Combining N-representability conditions on a budget: 10 electrons in 8 orbitals of the cation C[NH+]=NN

The cation CH₆N₃⁺ (SMILES C[NH+]=NN, with its heavy atoms numbered from the left). Bond lengths in Å: N2–N3 1.25; N3–N4 1.27; N2–H8 1.03. We keep 10 electrons in 8 localized RHF/6-31G orbitals, and freeze the other 22. Filled in the mean field: 1 = σ(N3–N4), 2 = σ(N2–H8), 3 = sp(N3), 4 = π(N2–N3), 5 = π(N3–N4). Empty: 6 = π*(N2–N3–N4), 7 = σ*(N2–H8), 8 = σ*(N3–N4).

H = Σ h_pq E_pq + ½ Σ (pq|rs)(E_pq E_rs − δ_qr E_ps), where E_pq = a_p†a_q + b_p†b_q, and a and b annihilate up and down electrons. Our bounds are for this finite model, defined by these rounded integrals, with h_pq = h_qp, (pq|rs) = (qp|rs) = (rs|pq) and all others zero. Repulsion integrals under 15 were replaced by their mean field. All energies are in millihartree.
h11 = −5657, h22 = −4484, h33 = −4772, h44 = −4414, h55 = −4213, h66 = −4424, h77 = −3282, h88 = −4314, h12 = −37, h13 = −173, h17 = 18, h18 = −303, h23 = 62, h27 = −482, h28 = 21, h37 = −88, h38 = −97, h45 = −258, h46 = 251, h56 = 316, h78 = −71
(11|11) = 842, (11|22) = 281, (11|33) = 530, (11|44) = 364, (11|55) = 571, (11|66) = 535, (11|77) = 263, (11|88) = 769, (22|22) = 775, (22|33) = 276, (22|44) = 514, (22|55) = 240, (22|66) = 371, (22|77) = 679, (22|88) = 277, (33|33) = 804, (33|44) = 398, (33|55) = 373, (33|66) = 547, (33|77) = 265, (33|88) = 546, (44|44) = 572, (44|55) = 290, (44|66) = 466, (44|77) = 458, (44|88) = 364, (55|55) = 580, (55|66) = 427, (55|77) = 227, (55|88) = 566, (66|66) = 554, (66|77) = 340, (66|88) = 541, (77|77) = 666, (77|88) = 260, (88|88) = 760
(13|13) = 26, (15|15) = 55, (16|16) = 26, (18|18) = 190, (24|24) = 42, (26|26) = 17, (27|27) = 169, (34|34) = 17, (36|36) = 54, (38|38) = 36, (45|45) = 18, (46|46) = 125, (47|47) = 18, (56|56) = 101, (58|58) = 30, (68|68) = 34
(11|17) = −18, (11|27) = 32, (11|37) = 30, (11|38) = 42, (11|45) = 39, (11|46) = −114, (22|18) = 31, (22|27) = 67, (22|28) = −21, (22|37) = −30, (22|45) = −24, (22|46) = 129, (22|56) = −51, (33|13) = 32, (33|18) = 137, (33|27) = 45, (33|37) = 57, (33|45) = 62, (33|46) = −124, (33|56) = −106, (44|18) = 67, (44|27) = 122, (44|38) = −17, (44|46) = 83, (44|56) = −80, (55|18) = −83, (55|27) = 20, (55|37) = 16, (55|38) = 32, (55|46) = −73, (55|56) = 94, (66|18) = 81, (66|27) = 74, (66|37) = 24, (66|45) = 34, (66|46) = −60, (66|56) = −65, (77|18) = 28, (77|28) = −17, (77|37) = −31, (77|45) = −20, (77|46) = 107, (77|56) = −44, (88|17) = −15, (88|27) = 35, (88|37) = 32, (88|38) = 31, (88|45) = 34, (88|46) = −114, (88|56) = 15
(13|18) = 17, (13|38) = 23, (15|36) = −20, (15|58) = −21, (15|68) = −35, (16|36) = 19, (16|58) = −19, (16|68) = 19, (18|38) = −15, (18|45) = 33, (18|46) = −31, (18|56) = −105, (24|26) = 26, (24|47) = 23, (24|67) = 16, (26|47) = 15, (27|46) = 47, (27|56) = −21, (34|36) = −29, (35|36) = −24, (36|68) = 19, (37|46) = −20, (45|46) = −39, (45|56) = −27, (48|68) = −15

What is the best lower bound on the energy E of the lowest singlet that we can find, if the conditions that we add to P, Q and G may cost 4000 in all? The variational 2-RDM (two-electron reduced density matrix) lower bound, or bootstrap, is a semidefinite program. Its unknowns are the one- and two-body moments (expectation values), and it minimizes ⟨H⟩ under conditions that the true state meets. The moments that it finds, the minimizer, need not be those of any state. They can be taken real, and averaged over spin rotations and the changes of orbitals' signs that leave H unchanged. We start with the sum rules ⟨N⟩ = 10, ⟨E_pq N⟩ = 10⟨E_pq⟩ and ⟨S²⟩ = 0, and with ⟨O†O⟩ ≥ 0 for every O that removes two electrons (the P condition), adds two (Q) or moves one (G).

For orbital 1, say, n1 = E11, m1 = 2 − n1, S1 is its spin, and z1, s1 and d1 project on zero, single and double occupation. A configuration lists the number of electrons in each orbital. The upper bound comes from a truncated configuration-interaction (CI) trial state, here multireference CISD (up to two electrons moved from 22222000 or 22202200), at −28554.864. Its main configurations, with their weights rounded down, are 22222000 94.7%, 22202200 1.3%, 12221101 0.78%, 22220200 0.71%, 20222020 0.65%, 02222002 0.39%. We build several such states with the help of full CI, which is affordable here, and pick one with a small error. Full CI also guides the search, by showing how much is left to gain. Numbers are computed in floating point unless they are called proved. Proved bounds are rounded outwards. Unproved energies and gains can be off by 1 in their last digit, as we round them so that they add up. Working uses the printed numbers, an expectation value given without working uses the unrounded moments, and a 0 may be a small number rounded.

P, Q and G give −28566.326, which leaves a gap of 11.462. We show a few of the moments, rounded, in units of 10⁻⁴. We mostly pick ones that differ a lot from the trial state's, or that a test below depends on.
moment | meaning | trial state | minimizer
d8 | σ*(N3–N4) doubly occupied | 49 | 81
n6 | electrons in π*(N2–N3–N4) | 651 | 867
m2n7 | holes in σ(N2–H8) times electrons in σ*(N2–H8) | 294 | 378
m4n7 | holes in π(N2–N3) times electrons in σ*(N2–H8) | 40 | 220
n6n7 | electrons in π*(N2–N3–N4) times electrons in σ*(N2–H8) | 42 | 334
S5·S8 | spin correlation of π(N3–N4) and σ*(N3–N4) | 16 | 34
E65² | a pair from π(N3–N4) to π*(N2–N3–N4) | −1652 | −2152
Against the trial state, the minimizer changes the terms of H that move no electrons by +20.07. Among the others, it saves most on moving a pair from π(N3–N4) to π*(N2–N3–N4) (−5.04), then a pair from σ(N3–N4) to σ*(N3–N4) (−3.80), then a pair from σ(N2–H8) to σ*(N2–H8) (−3.46).
With K = n6 + n7 + n8 electrons excited, ⟨K(K − 1)⟩/⟨K⟩ would be 1 for double excitations alone. It is 0.98 in the trial state and 1.68 in the minimizer, whose excitations come in larger bunches.

Erdahl's T1 condition is ⟨O†O + OO†⟩ ≥ 0 for any sum O of products of three annihilators. The three-body terms cancel. T2 is like T1, but for products of a creator followed by two annihilators. The negative eigenvalues of the whole T1 matrix, over spin orbitals, add up to −1030 in those units, with most weight on products of the orbitals 247 (22%), 158 (8%), 568 (8%) and 566 (7%). Those of T2 add up to −8327, led by 6†27 (3%), 6†47 (3%), 7†67 (2%) and 2†37 (2%).

To find the numbered tests, we scan thousands of simple inequalities at the minimizer, and pick a few that it breaks, favouring short ones with a large estimated gain.

(1) An odd number of electrons in σ(N2–H8), π(N2–N3) and σ*(N2–H8) leaves a net spin. With Y = m2 + m4 − n7 − 1 and T = S2 − S4 + S7, Y + 2Tz is odd, so its square is at least 1, and averaging over rotations gives 3Y² + 4T² ≥ 3.
⟨Y²⟩ = ⟨1 − m2 − m4 + 3 n7 + 2 z2 + 2 z4 + 2 d7 + 2 m2m4 − 2 m2n7 − 2 m4n7⟩ = 10000 − 201 − 426 + 3(243) + 2(89) + 2(184) + 2(94) + 2(56) − 2(378) − 2(220) = 9752
⟨T²⟩ = ⟨¾ s2 + ¾ s4 + ¾ s7 − 2 S2·S4 + 2 S2·S7 − 2 S4·S7⟩ = ¾(22) + ¾(57) + ¾(56) − 2(−16) + 2(−17) − 2(22) ≈ 55
⟨3Y² + 4T² − 3⟩ = 3(9752) + 4(55) − 30000 = −524, which is impossible. The trial state gives 194.

(2) W = S1·S8 − S5·S8 vanishes unless σ*(N3–N4) has an unpaired electron. If only orbital 1 has one too, W ≥ −¾, and if only 5 has, W ≥ −¼. If both have, W is 0 in the quartet and ±½√3 in the doublets. So, rounding down, W ≥ −⅞ s8.
⟨⅞ s8 + S1·S8 − S5·S8⟩ = ⅞(78) + (−62) − 34 = −27.75, which is impossible. The trial state gives 3.

(3) The spin of π(N3–N4) can couple to σ*(N3–N4) only while that holds one electron, and S5·S8 is −¾ in a singlet and ¼ in a triplet. So S5·S8 ≤ ¼ s8.
⟨¼ s8 − S5·S8⟩ = ¼(78) − 34 = −14.5, which is impossible. The trial state gives 5.5.

(4) The spin of σ*(N3–N4) can't pair fully with σ(N3–N4) and π*(N2–N3–N4) at once. They have spin j ≤ 1, and its product with a spin ½ is at least −(j + 1)/2. So S8·(S1 + S6) ≥ −s8.
⟨s8 + S1·S8 + S6·S8⟩ = 78 + (−62) + (−37) = −21, which is impossible. The trial state gives 7.1.

Braces limit O to some orbitals. Three sets in braces give the orbitals for each of O's three factors. Doublet or quartet limits O to that spin.
A condition's cost is its number of Lagrange multipliers: one for an equation or inequality, and r(r + 1)/2 for each spin block with r rows, which makes 6304 for P, Q and G. Its least eigenvalue is that of its matrix at the current minimizer, in the moments' units, with a row for each distinct product of operators. Its gain is the rise in the bound when we add it and solve again.
These are the candidates, each tried on its own. Some come from the tests. The others are of types drawn at random, with any orbitals picked from many choices for a large estimated gain, at this minimizer or at the one with another candidate added.
condition | cost | least eigenvalue | gain
(a) (2) alone | 1 | – | 0.326
(b) (3) for every choice of orbitals | 56 | – | 0.224
(c) doublet T1 on {2,7}{2,3,7}{4,5,6} | 300 | −49 | 1.281
(d) T1 on {2,3,4,5,7} | 875 | −46 | 1.430
(e) T1 on {1,3,5,6,8} | 875 | −22 | 0.871
(f) quartet T1 | 1596 | −25 | 1.220
(g) T2 on {2,4,6,7}†{2,4,6}{4,6,7} | 1896 | −42 | 1.349
(h) T2 on {2,4,6,7} | 2380 | −44 | 1.410

Do the gains add? We try some pairs.
conditions | cost | sum of their gains | gain together
(a) and (b) | 57 | 0.550 | 0.379
(a) and (c) | 301 | 1.607 | 1.583
(b) and (d) | 931 | 1.654 | 1.646
(b) and (e) | 931 | 1.095 | 0.926
(b) and (g) | 1952 | 1.573 | 1.522
(b) and (h) | 2436 | 1.634 | 1.579
(c) and (d) | 1175 | 2.711 | 1.793
(c) and (g) | 2196 | 2.630 | 1.934
(d) and (f) | 2471 | 2.650 | 2.176
(e) and (f) | 2471 | 2.091 | 2.059
(e) and (g) | 2771 | 2.220 | 2.161
(f) and (h) | 3976 | 2.630 | 2.441
Of these pairs, (c) and (d) overlap most, by 0.918. No pair gains much more than its parts.

These are all the combinations that fit the budget and leave no room for another candidate.
conditions | cost | sum of their gains | gain together
(a), (b), (c), (d), (e) and (f) | 3703 | 5.352 | 3.288
(a), (b), (c), (d) and (g) | 3128 | 4.610 | 2.665
(a), (b), (c), (d) and (h) | 3612 | 4.671 | 2.666
(a), (b), (c), (e) and (g) | 3128 | 4.051 | 2.756
(a), (b), (c), (e) and (h) | 3612 | 4.112 | 2.773
(a), (b), (c), (f) and (g) | 3849 | 4.400 | 2.976
(a), (b), (d), (e) and (g) | 3703 | 4.200 | 2.926
(a), (c), (d), (e) and (g) | 3947 | 5.257 | 3.146
(a), (f) and (h) | 3977 | 2.956 | 2.748
We keep (a), (b), (c), (d), (e) and (f). Adding up the separate gains would have made the same choice.

The gap is now 8.174. What is still wrong with the minimizer? The unit is now 10⁻⁵.
moment | meaning | trial state | minimizer
m5 | holes in π(N3–N4) | 2742 | 4061
m2n7 | holes in σ(N2–H8) times electrons in σ*(N2–H8) | 2943 | 3602
m3n8 | holes in sp(N3) times electrons in σ*(N3–N4) | 179 | 1230
n6n7 | electrons in π*(N2–N3–N4) times electrons in σ*(N2–H8) | 424 | 2752
E65² | a pair from π(N3–N4) to π*(N2–N3–N4) | −16522 | −20996
Against the trial state, the minimizer changes the terms of H that move no electrons by +18.75. Among the others, it saves most on moving a pair from π(N3–N4) to π*(N2–N3–N4) (−4.52), then a pair from σ(N3–N4) to σ*(N3–N4) (−2.80), then a pair from σ(N2–H8) to σ*(N2–H8) (−2.27).
⟨K(K − 1)⟩/⟨K⟩ is 1.67, against 0.98 in the trial state.

The negative eigenvalues of T1 add up to −6627, led by 466 (9%), 566 (6%), 368 (6%) and 178 (5%). Those of T2 add up to −65143, led by 5†46 (2%), 6†27 (2%), 4†56 (2%) and 4†46 (2%).

(5) X = n7 − m2, the electrons in σ(N2–H8) and σ*(N2–H8) less 2, takes integer values, so X² ≥ X.
⟨X⟩ = ⟨n7 − m2⟩ = 2648 − 1915 = 733
⟨X²⟩ = ⟨m2 + n7 + 2 z2 + 2 d7 − 2 m2n7⟩ = 1915 + 2648 + 2(792) + 2(881) − 2(3602) = 705
⟨½X(X − 1)⟩ = ½(705) − ½(733) = −14, which is impossible. The trial state gives 26.8.

(6) An odd number of electrons in σ(N3–N4), sp(N3), π(N3–N4) and σ*(N3–N4) leaves a net spin. With Y = m1 + m3 + m5 − n8 − 1 and T = S1 + S3 + S5 + S8, Y + 2Tz is odd, so 3Y² + 4T² ≥ 3.
⟨Y²⟩ = ⟨1 − m1 − m3 − m5 + 3 n8 + 2 z1 + 2 z3 + 2 z5 + 2 d8 + 2 m1m3 + 2 m1m5 − 2 m1n8 + 2 m3m5 − 2 m3n8 − 2 m5n8⟩ = 100000 − 2025 − 1062 − 4061 + 3(2439) + 2(512) + 2(358) + 2(1289) + 2(727) + 2(504) + 2(1149) − 2(3118) + 2(469) − 2(1230) − 2(1755) = 97979
⟨T²⟩ = ⟨¾ s1 + ¾ s3 + ¾ s5 + ¾ s8 + 2 S1·S3 + 2 S1·S5 + 2 S1·S8 + 2 S3·S5 + 2 S3·S8 + 2 S5·S8⟩ = ¾(1000) + ¾(346) + ¾(1482) + ¾(986) + 2(−61) + 2(−321) + 2(−648) + 2(−41) + 2(10) + 2(215) = 1168.5
⟨3Y² + 4T² − 3⟩ = 3(97979) + 4(1168.5) − 300000 = −1389, which is impossible. The trial state gives 47.

T2′ extends T2 by letting each of its two squares add its own single annihilators, on any of the same orbitals, to O.
Leaving out each addition in turn would lose 0.053, 0.015, 0.402, 0.345, 0.426 and 0.627. For comparison, P, Q and G would leave 6.750 with all of T1 at a cost of 15792, or 2.857 with all of T2′ at a cost of 164856.

For the conditions that we kept, the Lagrange multipliers write H as a constant plus terms with nonnegative expectation values (a sum-of-squares certificate, too long to print). Rounding them and the trial state, checking in exact arithmetic and rounding the result outwards proves −28563.039 ≤ E ≤ −28554.863.
Evaluating the certificate in the trial state shows where the remaining gap is, rounded so as to add up: 0.194 in P, 1.932 in Q, 4.845 in G, 0.040 in (2), 0.028 in (3) for every choice of orbitals, 0.251 in doublet T1 on {2,7}{2,3,7}{4,5,6}, 0.105 in T1 on {2,3,4,5,7}, 0.386 in T1 on {1,3,5,6,8} and 0.393 in quartet T1. Full CI gives −28557.462, so 2.598 of the gap is the trial state's own error.